Lower bounds from smaller clusters, for charges (−3, +3, −3, +4) of masses (10, 5, 2, 1) in a plane

Four point charges move in a continuous plane, with H = Σ pᵢ²/2mᵢ + Σᵢ<ⱼ qᵢqⱼ/rᵢⱼ and ħ = 1. Particles 1 to 4 have charges −3, +3, −3, +4 and masses 10, 5, 2, 1. E is the bottom of the spectrum, at zero total momentum. Labels such as 12 name groups of particles. Bound E by splitting H.

Bounds are rounded outwards (lower ones down, upper ones up). Gaps, and percentages of them, come from the printed numbers.

If H is split into pieces, E is at least the sum of their ground energies. An attraction −g/r with kinetic energy νk²/2, where the momentum k is conjugate to the separation, has the ground energy −2g²/ν. An isolated pair has ν = 1/mᵢ + 1/mⱼ:
attracting pairs | g | ν | energy alone
12 | 9 | 0.3 | −540
14 | 12 | 1.1 | −261.8
23 | 9 | 0.7 | −231.4
34 | 12 | 1.5 | −192

Drop the repulsions (13, 24) and divide each particle's kinetic energy equally among its attractions. Rounded down, the pairs get ν₁₂ = 0.15; ν₁₄ = 0.55; ν₂₃ = 0.35; ν₃₄ = 0.75, so E ≥ −2[81/0.15 + 144/0.55 + 81/0.35 + 144/0.75] ≥ −2450.5. Better, particle 1 gives all to 12; 2 gives all to 12; 3 gives 0.82 to 23 and 0.18 to 34; 4 gives 0.55 to 14 and 0.45 to 34. Then ν₁₂ = 0.3; ν₁₄ = 0.55; ν₂₃ = 0.41; ν₃₄ = 0.54, and E ≥ −2[81/0.3 + 144/0.55 + 81/0.41 + 144/0.54] ≥ −1992.1.

At zero total momentum p₁ can be eliminated, and any combination Σcₙpₙ with cⱼ − cᵢ = 1 (and c₁ = 0) is conjugate to the separation of i and j. A semidefinite program picks
k₁₂ = p₂ + 0.499p₃ + 0.293p₄, ν₁₂ = 0.281
k₁₄ = 0.073p₂ + 0.236p₃ + p₄, ν₁₄ = 0.753
k₂₃ = −0.163p₂ + 0.837p₃ + 0.213p₄, ν₂₃ = 0.493
k₃₄ = −0.04p₂ − 0.408p₃ + 0.592p₄, ν₃₄ = 0.855
To three decimals, Σνk² is 0.299p₂² + 0.6p₃² + 1.099p₄² + 0.2p₂·p₃ + 0.2p₂·p₄ + 0.2p₃·p₄, and twice the kinetic energy is 0.3p₂² + 0.6p₃² + 1.1p₄² + 0.2p₂·p₃ + 0.2p₂·p₄ + 0.2p₃·p₄. Unrounded, the latter minus the former is positive semidefinite. So E ≥ −2[81/0.281 + 144/0.753 + 81/0.493 + 144/0.855] ≥ −1624.5.

A triple can also keep part of a repulsion. Each takes a positive part of the kinetic form, which fixes its three ν (rounded here, with their shares of the isolated values; the rest of each is spent in triples that lack that pair). Its energy is at least inf (hφ)/φ for its Hamiltonian h and any φ > 0 (Barta). Here log φ is a polynomial of 255 terms in compactified distances, and Bernstein expansions verify the infimum. With optimized shares:
124: potential −5.13/r₁₂ − 9.48/r₁₄ + 9/r₂₄, with ν₁₂ = 0.1677 (56%), ν₁₄ = 0.5528 (50%), ν₂₄ = 0.3907 (33%). Its pair 14 alone would have −325.1, and the triple is above −329.66.
123: potential −3.87/r₁₂ − 6.66/r₂₃ + 6.75/r₁₃, with ν₁₂ = 0.1310 (44%), ν₂₃ = 0.3721 (53%), ν₁₃ = 0.1339 (22%). Its pair 23 alone would have −238.4, and the triple is above −242.12.
234: potential −2.34/r₂₃ − 6.72/r₃₄ + 3/r₂₄, with ν₂₃ = 0.2330 (33%), ν₃₄ = 0.7071 (47%), ν₂₄ = 0.1597 (13%). Its pair 34 alone would have −127.7, and the triple is above −131.38.
134: potential −2.52/r₁₄ − 5.28/r₃₄ + 2.25/r₁₃, with ν₁₄ = 0.3643 (33%), ν₃₄ = 0.6014 (40%), ν₁₃ = 0.0498 (8.3%). Its pair 34 alone would have −92.71, and the triple is above −115.61, by a smaller φ of 71 terms.
So E ≥ −329.66 − 242.12 − 131.38 − 115.61 ≥ −818.8.

From above, 200 correlated Gaussians give E ≤ −735.5, in ball arithmetic. Relative to that energy:
pieces | E ≥ | gap | seconds
pairs, equal shares | −2450.5 | 233% | –
pairs, tuned shares | −1992.1 | 171% | –
pairs, mixed momenta | −1624.5 | 121% | 0.04
triples | −818.8 | 11% | 210
Thus −818.8 ≤ E ≤ −735.5, from the row for triples. Triples close 91% of the gap that pairs leave.

The rest is uncertified. The triples' own trial energies add up to −798.0, so up to about 25% of their gap comes from bounding them, and the rest from the splitting. With the repulsions dropped, the best triples would give about −1560. In the Gaussian state the repulsion is 118 (13) and 148 (24), or 30% of the pairs' gap of 889.0. Each triple's mean in that state exceeds its bound. The last column is the loss, relative to |E|, of the best splitting without that triple and its copies.
triple | mean | excess, over all copies | loss without it
124 | −301.27 | 28.39 | 21%
123 | −225.53 | 16.59 | 17%
234 | −116.23 | 15.15 | 7.3%
134 | −92.54 | 23.07 | 5.0%

The relaxations' optimal ⟨1/r⟩, beside the Gaussian state's:
pairs | coupling | pairs' optimum | triples' optimum | Gaussians
12 | −9 | 128 | 100 | 117
13 | +9 | dropped | 19 | 13.1
14 | −12 | 63.7 | 30 | 14.0
23 | −9 | 73.0 | 32 | 14.8
24 | +12 | dropped | 16 | 12.3
34 | −12 | 56.1 | 34 | 31.8